Exactly solvable pieces for the SU(3) Heisenberg model on the triangular lattice

SU(3) spins, each with three colours, sit on the infinite triangular lattice. Its 2D cell has one site (A), and A(1,0) is A shifted by (1,0) cells. Each cell's three bonds are equivalent, with J = 1: A–A(1,0), A–A(0,1), A–A(1,−1).
H = Σ J Pᵢⱼ counts each bond once, and Pᵢⱼ swaps two sites' colours. Bound the ground-state energy per site, e.

Decimal bounds are rounded outwards (lower ones down, upper ones up). Gaps and percentages come from the printed numbers.

Let p be the mean of ⟨P⟩ over the bonds. There are 3 bonds per site, so e = 3p. An operator inequality on a small piece, averaged over its symmetry copies, constrains p in any state. Minimizing e under such constraints gives a lower bound. A piece's sites are numbered as listed. The sum C of all swaps within a set equals Σ (column − row) over the boxes of its Young diagram, which has at most three rows, and subsets' diagrams combine by the Littlewood–Richardson rule. Diagrams are given by row lengths, in the order of the C terms.

Single bonds allow −1 ≤ p ≤ 1, so e ≥ −3, with the optimum p = −1.

Stars.
(a) On the six-arm star {A, A(1,0), A(−1,0), A(0,1), A(0,−1), A(1,−1), A(−1,1)}, P₁₂+P₁₃+P₁₄+P₁₅+P₁₆+P₁₇ = C(1…7) − C(2…7) has minimum −2, at [3,3,1] [3,3] (C = 1, 3), [4,2,1] [4,2] (C = 3, 5) and [5,1,1] [5,1] (C = 7, 9), and next −1. Its six bonds give 6p ≥ −2, which the last optimum's −6 violates.
By (a), e = (1/2)(6p) ≥ −1, now at p = −1/3.

Simplices gain nothing, as p = −1/3 still satisfies the one inequality kept for these pieces: 3p ≥ −3, from equal weights on the triangle {A, A(1,0), A(0,1)}.

Complete multipartite pieces.
(b) On the square {A, A(1,0), A(0,1), A(1,−1)} (opposite corners first), P₁₃+P₁₄+P₂₃+P₂₄ = C(1…4) − C(3,4) − C(1,2) has minimum −2, at [2,1,1] [2] [1,1] (C = −2, 1, −1) and [2,2] [2] [2] (C = 0, 1, 1), up to swapping like groups of sites, and next 0, for example at [2,1,1] [1,1] [1,1] (C = −2, −1, −1). Its four bonds give 4p ≥ −2, which the last optimum's −4/3 satisfies.
They gain nothing, as p = −1/3 still satisfies the one inequality kept for these pieces.

Pieces with weighted inner bonds.
(c) On the braced square {A, A(1,0), A(0,1), A(1,−1)}, 3(P₂₃+P₂₄) + P₁₂+P₁₃+P₁₄ = C(1…4) + 2C(2…4) − 3C(3,4) has minimum −5, at [2,1,1] [1³] [1,1] (C = −2, −3, −1) and [2,1,1] [2,1] [2] (C = −2, 0, 1), and next −3, at [2,2] [2,1] [2] (C = 0, 0, 1). Its five bonds, counted with their weights, give 9p ≥ −5, which the last optimum's −3 satisfies.
They gain nothing, as p = −1/3 still satisfies both inequalities kept for these pieces. The other is −3p ≥ −3, from weights 1 (2–3) and −2 (1–2, 1–3) on the triangle {A, A(1,0), A(0,1)}.

Trial states give upper bounds.
A group of n sites, antisymmetrized in n colours, has P = −1 inside. Between groups of n and m sites with s colours in common, ⟨P⟩ = s/(nm).
Colour {A, A(0,−1)} with 1,2 and {A(0,1)} with 3, and repeat by (1,1) and (1,−2). Then p = (−1 + 6 × 0 + 2 × 1/2)/9 = 0, so e ≤ 0.
Colour {A, A(−1,0), A(0,−1)} with 1,2,3, and repeat by (1,1) and (1,−2). Then p = (3 × (−1) + 6 × 1/3)/9 = −1/9, so e ≤ −1/3 < −0.3333.
Random colours have e = 1, and the second state gains 4/3 on that.

Each row keeps the pieces above it, except in the last column. Gaps run from the exact fractions above to the −1/3 of the second state, relative to that gain.
pieces added | inequalities kept for these pieces (the strongest for each left side) | e ≥ | gap | e ≥ from these and single bonds
single bonds | 2 | −3.0000 | 200% | −3.0000
stars | 1 | −1.0000 | 50% | −1.0000
simplices | 1 | −1.0000 | 50% | −3.0000
complete multipartite pieces | 1 | −1.0000 | 50% | −1.5000
pieces with weighted inner bonds | 2 | −1.0000 | 50% | −1.6667
The last column also rests on:
  for complete multipartite pieces, e = (3/4)(4p) ≥ −3/2
  for pieces with weighted inner bonds, e = (1/3)(9p) ≥ −5/3

So −1.0000 ≤ e ≤ −0.3333.

With unweighted pieces alone, the bound depends on the number of colours as follows:
colours | inequalities that decide | e ≥
3 | 6p ≥ −2 (six-arm star) | −1
4 | 6p ≥ −3 (six-arm star) | −3/2
5 | 6p ≥ −4 (six-arm star) | −2
6 | 6p ≥ −5 (six-arm star) | −5/2
8 | p ≥ −1 (bond) | −3